Raising a lower bound a few operators at a time: 2 electrons in 2 orbitals of the molecule NC1=BO1 with its H5–N–C–O dihedral at 0°

The molecule CH₂BNO (SMILES NC1=BO1), with its H5–N–C–O dihedral at 0°. Bond lengths in Å: N–C 1.31; C–O 1.29. We keep 2 electrons in 2 localized RHF/6-31G orbitals, and freeze the other 26. Filled in the mean field: 1 = π(C–O). Empty: 2 = π*(N–C–O).

Let a_p and b_p remove an up and a down electron from orbital p, and E_pq = a_p†a_q + b_p†b_q. Then H = Σ h_pq E_pq + ½ Σ (pq|rs) (E_pq E_rs − δ_qr E_ps) is defined by these rounded integrals, with h_pq = h_qp and (pq|rs) = (qp|rs) = (rs|pq). Any others are set to zero. That can drop small repulsion integrals, apart from their mean field, which we add to h. With that and the rounding, this H is only a model of the active space. Energies are in millihartree.
h11 = −1240, h22 = −565, h12 = −110
(11|11) = 628, (11|22) = 418, (22|22) = 538
(12|12) = 88
(11|12) = 110, (22|12) = −50

E₀ is the lowest energy of this finite-basis H for N↑ = 1 up and N↓ = 1 down electrons. Write u_p = a_p†a_p and d_p = b_p†b_p for the occupations. ⟨H⟩ is linear in the moments, the expectation values of normal-ordered products, which make up the reduced density matrices (RDMs). As H is real, we can take the state to be real, so that a product and its adjoint have the same moment. We also average every state over exchanging up and down, so that ⟨d1⟩ = ⟨u1⟩ and so on. Minimizing ⟨H⟩ over all values of the moments that meet a chosen set of necessary conditions is a semidefinite program, and gives a lower bound (the variational 2-RDM method, or bootstrap).

The N-representability conditions that we impose are:
- Sum rules: ⟨(N↑ − 1)X⟩ = ⟨(N↓ − 1)X⟩ = 0, where X is 1, a_p†a_q or b_p†b_q.
- Box bounds: a product of occupations has a moment between 0 and 1, and any other moment is within ±0.5.
- ⟨A†A⟩ ≥ 0 for each single operator A that is a product of one or two creators or annihilators.
- The square O†O has ⟨O†O⟩ ≥ 0 for every real combination O of the operators in a chosen basis, so that their moment matrix ⟨A†B⟩ is positive semidefinite. It has a block for each way of changing N↑ and N↓, up to exchanging them: a†a (with b†b and 1), a†b, aa, ba, a†a†, a†b†, a and a†. Complete blocks give the P (pair), Q (hole pair) and G (particle–hole) conditions. With only two electrons, P alone would already be exact.

This H is small enough to diagonalize, so we do that first. To make a trial state, we take the main kets of the exact lowest state, and optimize and round their amplitudes. This trial state, which we don't normalize, gives an upper bound. In its kets, pq creates the singlet pair a_p†b_q† + a_q†b_p†, and pp creates a_p†b_p†.
ψ = 200|11⟩ − 15|22⟩ − 4|12⟩
Its energy is U ≈ −1858.588, and its correlation energy, counted from its first ket, is 6.6. The orbitals hold 1.99 and 0.01 electrons. By the gap we mean U minus the lower bound, and by a gain or loss a rise or fall of the lower bound. We also solve with complete blocks beforehand, and use that bound and E₀ to judge our progress and decide when to stop.

We start with an empty basis. The bound is then −2348.

At each step we look for single operators or small groups that would rule out the current minimizer, and shortlist them, mainly by cheap estimates that use ψ. We try each candidate by solving again, and keep the one that raises the bound most per operator. Those that we show or work through are picked afterwards: the winner, and a sample that favours large gains and violations. Choices are made before rounding, and ties or very near ties are broken arbitrarily. Gains, losses and computed bounds follow from the rounded gaps, so a very small gain or loss shows as zero. Moments, matrix entries, weights and other diagnostics are each rounded from unrounded values, so they can disagree in the last digits, or show as zero when small. Numbers are computed in floating point unless they are called proved. Proved bounds are rounded outwards, and the windows between them come from the printed numbers, as do percentages. By the minimizer we mean the optimal moments, taken near their analytic centre if they aren't unique.

The dual solution is a certificate: it writes ⟨H⟩ as the bound plus nonnegative terms, such as weighted squares. A term's slack is its value in ψ, so the slacks add up to the gap and show where the bound, or ψ, falls short. In a tight certificate, an operator's square can therefore have a large weight only if the operator nearly annihilates ψ. A certificate's split into squares isn't unique, so squares that we quote in different places can come from different splits.

Step 1. The gap is 489. We try 22 candidates, and show 12.
(a) The minimizer has ⟨d2a1†a2⟩ = 0.5 (0.00 in ψ; coefficient −200 in ⟨H⟩, counting every term with this moment), ⟨u2⟩ = 0 and ⟨u1u2⟩ = 0. For O = a1†a2 − d2,
⟨O†O⟩ = [⟨u2⟩ − ⟨u1u2⟩] + ⟨u2⟩ − 2⟨d2a1†a2⟩ = 0.00 + 0.00 − 1.00 = −1.00, against 0.01 in ψ.
Adding a1†a2 and d2 would constrain ⟨d2a1†a2⟩, whose box-bound term has slack 319. They gain 320.
(b) The minimizer has ⟨u1d2⟩ = 0 and ⟨u2d2⟩ = 0. For O = b2a1 − b2a2,
⟨O†O⟩ = ⟨u1d2⟩ + ⟨u2d2⟩ − 2⟨d2a1†a2⟩ = 0.00 + 0.00 − 1.00 = −1.00, against less than 0.01 in ψ.
Adding b2a1 and b2a2 would constrain ⟨d2a1†a2⟩, whose box-bound term has slack 319. They gain 320.
Gains from other candidates: a1†a2, u2 and b1†b2 → 408; a1†a2, b1†b2 and d2 → 408; u2 and b1†b2 → 320; a1†b1 and a1†b2 → 320; a1†b1, a1†b2 and a2†b2 → 408; a1†b2 and a2†b2 → 320; b1a2 and b2a2 → 320; a1†b1†, a1†b2† and a2†b1† → 408; a1†b1† and a2†b2† → 81; a1†b2† and a2†b1† → 88.
We keep a1†a2 and d2. Since a1†a2 takes an electron from the nearly empty π*(N–C–O), it nearly annihilates ψ, and its square averages to only 0.0060 there. The new certificate has a1†a2 in the square of a1†a2 − 0.97 d2, with weight 331.

Step 2. The gap is 169.4. We try 8 candidates, and show 7.
Terms with most slack, taking at most one from each block: 176(0.5 + ⟨a1†b2†b1a2⟩) has 88; 176(0.5 + ⟨a1†b1†b2a2⟩) has 75.
(a) The minimizer has ⟨a1†b2†b1a2⟩ = −0.5 (0.00 in ψ; coefficient 176 in ⟨H⟩), ⟨u2⟩ = 0 and ⟨u1u2⟩ = 0. For O = a1†a2 + b1†b2,
⟨O†O⟩ = 2[⟨u2⟩ − ⟨u1u2⟩] + 2⟨a1†b2†b1a2⟩ = 0.00 − 1.00 = −1.00, against 0.01 in ψ.
Adding b1†b2 would constrain ⟨a1†b2†b1a2⟩, whose box-bound term has slack 88. It gains 88.0.
(b) The minimizer has ⟨u1⟩ = 1 and ⟨u1d2⟩ = 0. For O = a1†b2† + a2†b1†,
⟨O†O⟩ = 2[1 − ⟨u1⟩ − ⟨u2⟩ + ⟨u1d2⟩] + 2⟨a1†b2†b1a2⟩ = 0.00 − 1.00 = −1.00, against less than 0.01 in ψ.
Adding a1†b2† and a2†b1† would constrain ⟨a1†b2†b1a2⟩, whose box-bound term has slack 88. They gain 88.0.
(c) For O = b2a1 + b1a2,
⟨O†O⟩ = 2⟨u1d2⟩ + 2⟨a1†b2†b1a2⟩ = 0.00 − 1.00 = −1.00, against less than 0.01 in ψ.
Adding b2a1 and b1a2 would constrain ⟨a1†b2†b1a2⟩, whose box-bound term has slack 88. They gain 88.0.
Gains from other candidates: b2†b1 → 63.4; a1†b1 and a2†b2 → 88.0; a1†b2 and a2†b1 → 75.7; b1a1 and b2a2 → 75.7.
We keep b1†b2, which moves an electron from π*(N–C–O) to π(C–O). Since b1†b2 takes an electron from the nearly empty π*(N–C–O), it nearly annihilates ψ, and its square averages to only 0.0060 there. The new certificate has b1†b2 in the square of a1†a2 − 0.94 d2 + 0.47 b1†b2, with weight 186, and its cross terms with b1†b2 supply all of the coefficient 176 of ⟨a1†b2†b1a2⟩ in ⟨H⟩.

Step 3. The gap is 81.4. We try 5 candidates.
(a) The minimizer has ⟨a1†b1†b2a2⟩ = −0.5 (−0.07 in ψ; coefficient 176 in ⟨H⟩), ⟨u1⟩ = 1, ⟨u2⟩ = 0 and ⟨u1u2⟩ = 0. For O = a1†a2 + 0.4 b2†b1,
⟨O†O⟩ = [⟨u2⟩ − ⟨u1u2⟩] + 0.16[⟨u1⟩ − ⟨u1u2⟩] + 0.8⟨a1†b1†b2a2⟩ = 0.00 + 0.16 − 0.40 = −0.24, against 0.11 in ψ.
Adding b2†b1 would constrain ⟨a1†b1†b2a2⟩, whose box-bound term has slack 75. It gains 62.4.
(b) The minimizer has ⟨u1d1⟩ = 1 and ⟨u2d2⟩ = 0. For O = b2a2 + 0.4 b1a1,
⟨O†O⟩ = ⟨u2d2⟩ + 0.16⟨u1d1⟩ + 0.8⟨a1†b1†b2a2⟩ = 0.00 + 0.16 − 0.40 = −0.24, against 0.10 in ψ.
Adding b1a1 and b2a2 would constrain ⟨a1†b1†b2a2⟩, whose box-bound term has slack 75. They gain 75.3.
(c) For O = b1†b2 + 0.4 a2†a1,
⟨O†O⟩ = [⟨u2⟩ − ⟨u1u2⟩] + 0.16[⟨u1⟩ − ⟨u1u2⟩] + 0.8⟨a1†b1†b2a2⟩ = 0.00 + 0.16 − 0.40 = −0.24, against 0.11 in ψ.
Adding a2†a1 would constrain ⟨a1†b1†b2a2⟩, whose box-bound term has slack 75. It gains 67.7.
Gains from other candidates: a1†b2 and a2†b1 → 75.3; a1†b1† and a2†b2† → 75.3.
We keep a2†a1, which moves an electron from π(C–O) to π*(N–C–O).

If a square averages to −v at the minimizer, forcing it up to zero should raise the bound by about kv²/2, where k is its stiffness. A new operator often gains more than that, since it allows other squares too. One extra solve gives the stiffness of every square: 1/k = gᵀ(∇²Φ)⁻¹g, where g is the gradient of that average with respect to the independent moments, and Φ = −μ Σ log det is the interior-point solver's barrier, summed over the blocks and scalar inequalities, at the central path's point with μ = gap/200. These estimates can be a poor guide, so we leave them out at steps where box bounds account for much of the gap, and out of a step's table, or its set of worked examples, if that has an estimate far above the gap.

Step 4. The gap is 13.70. We try 22 candidates, and show 7.
Terms with most slack: the square of b1†b2 − 0.73 d2 + 0.5 a1†a2 + 0.24 a2†a1 with weight 344 has 10.4.
(a) The minimizer has ⟨d2a1†a2⟩ = 0.042 (0.00 in ψ; coefficient −200 in ⟨H⟩), ⟨a1†b1†b2a2⟩ = −0.20 (−0.07 in ψ; coefficient 176 in ⟨H⟩), ⟨u1⟩ = 0.96, ⟨u2⟩ = 0.043, ⟨u1u2⟩ = 0 and ⟨a1†a2⟩ = 0.02. For O = b1†b2 − 0.7 u2 + 0.2 a2†a1,
⟨O†O⟩ = [⟨u2⟩ − ⟨u1u2⟩] + 0.49⟨u2⟩ + 0.04[⟨u1⟩ − ⟨u1u2⟩] − 1.4⟨d2a1†a2⟩ + 0.4⟨a1†b1†b2a2⟩ − 0.28⟨a1†a2⟩ = 0.043 + 0.021 + 0.038 − 0.059 − 0.080 − 0.006 = −0.043, against 0.022 in ψ.
Adding u2 would give the enlarged matrix the lowest eigenvalue −0.028, whose eigenvector's square has stiffness 30, which suggests a gain of 0.01. It gains 1.07.
(b) The minimizer has ⟨a1†a2⟩ = 0.021 (−0.02 in ψ; coefficient −440 in ⟨H⟩), ⟨u1d2⟩ = 0.043 (0.00 in ψ), ⟨u1d1⟩ = 0.91 and ⟨d1a1†a2⟩ = −0.021. For O = a1†b2 − 0.6 a1†b1,
⟨O†O⟩ = [⟨u2⟩ − ⟨u1d2⟩] + 0.36[⟨u1⟩ − ⟨u1d1⟩] − 1.2[⟨a1†a2⟩ − ⟨d1a1†a2⟩] = 0.000 + 0.018 − 0.050 = −0.032, against 0.0039 in ψ.
Adding a1†b1 and a1†b2 would give eigenvalue −0.025 and stiffness 20000, so we expect 6.3. They gain 9.87.
Gains from other candidates: b2†b1 → 1.47; a1†b1, a1†b2 and a2†b1 → 13.19; b2a1 and b2a2 → 9.87; a1†b1† and a2†b1† → 9.87; a1†b1† and a2†b2† → 8.66.
We keep a1†b1 and a1†b2.

Step 5. The gap is 3.83. We try 15 candidates, and show 7.
Slack in each block or other part of the certificate, leaving out any that rounds to zero: a†a 1.82, a†b 2.01.
Terms with most slack: the square of a1†b2 − 0.59 a1†b1 with weight 509 has 2.0; the square of b1†b2 + 0.12 a1†a2 + 0.12 a2†a1 − 0.1 d2 with weight 743 has 1.8.
(a) The minimizer has ⟨u1d1⟩ = 0.976 (0.994 in ψ) and ⟨a1†b1†b2a2⟩ = −0.12 (−0.07 in ψ; coefficient 176 in ⟨H⟩). For A = a1†b1† and B = a2†b2†,
⟨A†A⟩ = 1 − 2⟨u1⟩ + ⟨u1d1⟩ = 0.004
⟨A†B⟩ = ⟨a1†b1†b2a2⟩ = −0.116, ⟨B†B⟩ = 1 − 2⟨u2⟩ + ⟨u2d2⟩ = 0.98
So O = A + 0.1B has ⟨O†O⟩ = −0.0094, against 0.00062 in ψ.
Adding a1†b1† and a2†b2† would give eigenvalue −0.010 and stiffness 38000, so we expect 1.9. They gain 3.32.
(b) The minimizer has ⟨u1d2⟩ = 0.010 (0.000 in ψ), ⟨a1†b1†b2a2⟩ = −0.116 (−0.07 in ψ; coefficient 176 in ⟨H⟩), ⟨u1⟩ = 0.99 and ⟨u2⟩ = 0.014. For O = a1†b2 − 0.1 a2†b1,
⟨O†O⟩ = [⟨u2⟩ − ⟨u1d2⟩] + 0.01[⟨u1⟩ − ⟨u1d2⟩] + 0.2⟨a1†b1†b2a2⟩ = 0.0040 + 0.0098 − 0.0232 = −0.0094, against 0.0006 in ψ.
Adding a2†b1 would give eigenvalue −0.012 and stiffness 95, so we expect 0.01. It gains 3.32.
Gains from other candidates: u2 → 0.00; b2†b1 → 0.06; a2†b2 → 1.03; b1a1, b1a2 and b2a2 → 3.32; b1a1 and b2a2 → 3.32.
We keep a2†b1, which moves an electron from π(C–O) to π*(N–C–O) and flips its spin. To see why a1†b2 and a2†b1 go together, note that a1†b2|22⟩ = −a2†b1|11⟩. These kets have amplitudes −15 and 200 in ψ, so they cancel in a1†b2 − 0.075 a2†b1. Its square averages to 0 in ψ, against 0.0056 for a1†b2 alone. The new certificate has a2†b1 in the square of a1†b2 − 0.08 a2†b1, with weight 886, and its cross terms with a2†b1 supply 143 of the coefficient 176 of ⟨a1†b1†b2a2⟩ in ⟨H⟩.

In tables, O combines the new operators, and perhaps some already in the basis, so that its square has a negative average at the minimizer.

Step 6. The gap is 0.505. We try 15 candidates, and show 9.
Terms with most slack: the square of b1†b2 + 0.43 a1†a2 − 0.19 d2 + 0.08 a2†a1 with weight 206 has 0.37; the square of a1†b1 + 0.13 a1†b2 − 0.05 a2†b1 with weight 555 has 0.14.
The minimizer has ⟨a1†b2†b1a2⟩ = −0.0027 (0.0004 in ψ; coefficient 176 in ⟨H⟩), ⟨d1a1†a2⟩ = −0.035 (−0.020 in ψ; coefficient 440 in ⟨H⟩), ⟨a1†b1†b2a2⟩ = −0.0798 (−0.075 in ψ; coefficient 176 in ⟨H⟩), ⟨u1⟩ = 0.99, ⟨u2⟩ = 0.0076, ⟨u1u2⟩ = 0 and ⟨a1†a2⟩ = −0.032. For O = b1†b2 + 0.5 a1†a2 + 0.1 a2†a1 + 0.05 u1,
⟨O†O⟩ = 1.25[⟨u2⟩ − ⟨u1u2⟩] + 0.01[⟨u1⟩ − ⟨u1u2⟩] + 0.0025⟨u1⟩ + ⟨a1†b2†b1a2⟩ + 0.2⟨a1†b1†b2a2⟩ + 0.1⟨d1a1†a2⟩ + 0.05⟨a1†a2⟩ = 0.02188 (diagonal) − 0.02376 (cross terms) = −0.00188, against 0.0025 in ψ.
Adding u1 would give eigenvalue −0.0020 and stiffness 110000, so we expect 0.22. It gains 0.447.
Other candidates:
add | O | ⟨O†O⟩ | in ψ | gain
1 | b1†b2 + 0.5 a1†a2 + 0.1 a2†a1 + 0.05 | −0.0018 | 0.0025 | 0.452
d1 | b1†b2 + 0.5 a1†a2 + 0.1 a2†a1 + 0.05 d1 | −0.0020 | 0.0024 | 0.452
b2†b1 | a1†a2 + b1†b2 + 0.1 a2†a1 + 0.08 b2†b1 | −0.0027 | 0.0022 | 0.263
a2†b2 | a1†b1 − a2†b2 − 0.1 a2†b1 | −0.0070 | 0.0036 | 0.503
b1a1, b2a1, b1a2 | b2a1 + b1a2 + 0.1 b1a1 | −0.0070 | 0.0036 | 0.503
b2a1, b1a2, b2a2 | b2a1 + b1a2 − 0.6 b2a2 | −0.0075 | 0.00002 | 0.503
a1†b1†, a1†b2†, a2†b1† | a1†b2† + a2†b1† + 0.6 a1†b1† | −0.0075 | 0.00002 | 0.503
a1†b2†, a2†b1† | a1†b2† + a2†b1† | −0.0031 | 0.0016 | 0.260
We keep a2†b2, which flips the spin in π*(N–C–O).

With 8 operators added, the bound is −1858.590 and the gap is 0.002. We stop here, because little is left to gain in this way.

Completing every block, which gives all of P, Q and G, would leave a gap of 0.002. Adding the T1 and T2 conditions as well, ⟨O†O + OO†⟩ ≥ 0 for every cubic O, would leave 0.002.

A cheaper search takes the candidate with the highest score per operator at each step, without trying the others. Let −v be the lowest eigenvalue that the candidate's block would have at the minimizer, and s the average in ψ of that eigenvector's square. From the same start, each score picks up to 8 operators, and stops sooner if it finds no candidate that fits. These are its picks, and the gap after each:
By the violation v: a1†b1, a1†b2 and a2†b2 → 81.4; a2†b1 → 0.002.
By the relative violation v/(v + s): a1†b1 and a2†b2 → 401; a1†b2 → 81.4; a2†b1 → 0.002.
By their product v²/(v + s): a1†b1, a1†b2 and a2†b2 → 81.4; a2†b1 → 0.002.
The search above left 0.002 after 8 operators.

For a proof in whole numbers, we take the conditions that we chose, and leave out operators or split blocks wherever that loses little. We then search for whole numbers near their sum-of-squares certificate for 20⟨H⟩, by lattice reduction and simulated annealing. Each Gram matrix Z below is given by its lower triangle. It is positive semidefinite, since in Gaussian elimination every pivot is positive, and so Σ Z_AB ⟨A†B⟩ ≥ 0.

a1†b2: 25318
a1†b1: −3201 9443
a2†b2: 3199 −1760 9421
a2†b1: −1760 0 0 132
Pivots: 25318, 9038, 8813, 0.12

Sum rules: (N↑ − 1)(−37172 − 35134 u1 + 22003 d1 + 2398 b1†b2 + 20167 d2)
Subtract the averages of all these from 20⟨H⟩. For example, these coefficients of 20⟨H⟩ split as follows:
⟨a1†a2⟩: −8800 = −6402 (a†b) − 2398 (sum rules)
⟨d1a1†a2⟩: 8800 = 6402 (a†b) + 2398 (sum rules)
⟨a1†b2†b1a2⟩: 3520 = 3520 (a†b)
⟨a1†b1†b2a2⟩: 3520 = 3520 (a†b)
⟨d2a1†a2⟩: −4000 = −6398 (a†b) + 2398 (sum rules)
The remainder is −37172 + 48334⟨u1u2⟩ + 14⟨u2d2⟩, which by the box bounds is at least −37172.
So E₀ ≥ −37172/20. The computed bound was −1858.590, so this shorter proof gives up 0.010.

With the trial state, we have proved −1858.600 ≤ E₀ ≤ −1858.587, a window of 0.013, or 0.20% of ψ's correlation energy. Our earlier diagonalization gave E₀ ≈ −1858.590, so the lower bound is off by 0.010 and the upper by 0.003.